How a Zeeman field on H polarizes the rest of phosphine

Phosphine, PH₃, has three equal bonds from P, spaced evenly about the z axis at the polar angle ∠HPz, one of them in the yz plane. It has P–H = 1.43 Å and ∠HPz = 57°. Ĥ is the Coulomb Hamiltonian of 8 electrons (10 more are frozen) in 7 orbitals: 4a₁² 2e⁴ 5a₁² of Hartree–Fock (RHF) in cc-pVDZ, and the 3 virtual combinations closest to the STO-3G space. Its rounded integrals define a finite-basis problem, not the continuum one. Energies are in Eh, with totals counted from E(RHF) = −342.470 Eh. The Fock levels are 4a₁ −0.853 (63% on P), 2e −0.515 (59% on H), 5a₁ −0.387 (86% on P), 3e 0.392 (59% on P) and 6a₁ 0.528 (51% on P). Percentages are uncertified weights of orbitals on sets of like atoms and, below, of vectors in excitations i → a of the RHF determinant (only the largest are listed).

ψ is the lowest of 260 ¹A′ states (in Cs), with energy E₀. Let O_b be the valence spin S_z on atom b, in Löwdin-orthogonalized projections of the valence STO-3G functions. Adding −εO_a to Ĥ, where a is one of the H atoms, changes ⟨O_b⟩ by εR_b to first order. Bound R_b, first when b is one of the H atoms, 2 bonds away. Bounds are rounded outwards. Widths are taken from the printed bounds; other table entries, intermediate steps and diagnostics use unrounded values.

As an exception, the self-response's ratio to the uncoupled one comes from the printed numbers. Its range is rounded outwards.

R_b = 2⟨f|K⁻¹|g⟩, where K = Ĥ − E₀, and f and g are O_aψ and O_bψ, both triplets. An untimed diagonalization, then verified, supplies ψ and the gap in K ⪰ Δ for each symmetry in which f has a part:
symmetry | states | lowest state | Δ | f consists of | ‖f‖ | ‖g‖ | ⟨f, g⟩
³A′ | 290 | 88% 5a₁ → 3e | 0.397 | 44% 2e → 3e and 25% 2e → 6a₁ | 0.3844 | 0.2742 | 0.0026

For any x and y, with residuals r = f − Kx and s = g − Ky, J = ⟨f, y⟩ + ⟨x, s⟩ is off by ⟨r|K⁻¹|s⟩. As ‖2K⁻¹ − 1/Δ‖ ≤ 1/Δ, R_b lies in 2J + (⟨r, s⟩ ± ‖r‖‖s‖)/Δ (Barnsley–Robinson). With x = y = 0 this is (0.002627 ± 0.3844×0.2742)/0.397 ≈ [−0.26, 0.28]. Taking x = f/ω, with f's mean excitation energy ω = 0.501, and y likewise, gives 0.0222 + (0.002206 ± 0.1002×0.07962)/0.397 ≈ [0.007, 0.048]. Later rows make J stationary in larger spaces: the span of O_cψ over all atoms c, or excitations of the determinant. Widths are relative to the uncertified R_b = 0.0262.
x and y | dimension | ms | 2J | centre shift | ± | R_b | relative width | R_a
x = y = 0 | 0 | 0.8 | 0 | 0.007 | 0.265 | [−0.26, 0.28] | 2060% | [0.00, 0.75]
x ∝ f, y ∝ g | 1 | 0.8 | 0.0222 | 0.0056 | 0.0201 | [0.007, 0.048] | 156% | [0.589, 0.640]
span of all O_cψ | 2 | 1 | 0.0222 | 0.0067 | 0.0202 | [0.008, 0.050] | 160% | [0.589, 0.641]
singles | 7 | 1 | 0.022 | 0.01 | 0.086 | [−0.06, 0.12] | 687% | [0.55, 0.80]
up to doubles | 47 | 2 | 0.021 | 0.011 | 0.082 | [−0.06, 0.12] | 687% | [0.56, 0.79]
up to triples | 155 | 2 | 0.02612 | 0.00027 | 0.00209 | [0.0243, 0.0285] | 16% | [0.6160, 0.6218]
up to quadruples | 251 | 3 | 0.02609 | 0.00035 | 0.00156 | [0.0248, 0.0281] | 13% | [0.6163, 0.6204]

The 2 vectors made from the correlated ψ give an interval 4.3 times narrower than the 47 excitations of the determinant.

For all atoms, beside the uncertified sum over uncoupled RHF orbitals:
b | bonds from H | ⟨f, g⟩ | uncoupled | x ∝ f, y ∝ g | span of all O_cψ | up to quadruples | first of all the trial spaces to fix the sign
H | 0 | 0.1477 | 0.247 | [0.589, 0.640] | [0.589, 0.641] | [0.6163, 0.6204] | x ∝ f, y ∝ g
P | 1 | −0.1530 | −0.247 | [−0.73, −0.61] | [−0.73, −0.61] | [−0.6754, −0.6671] | x ∝ f, y ∝ g
H (×2) | 2 | 0.0026 | 5×10⁻⁵ | [0.007, 0.048] | [0.008, 0.050] | [0.0248, 0.0281] | x ∝ f, y ∝ g

The signs provably alternate with the number of bonds. By the best bounds on R_a, the self-response is 2.49 to 2.52 times the uncoupled one.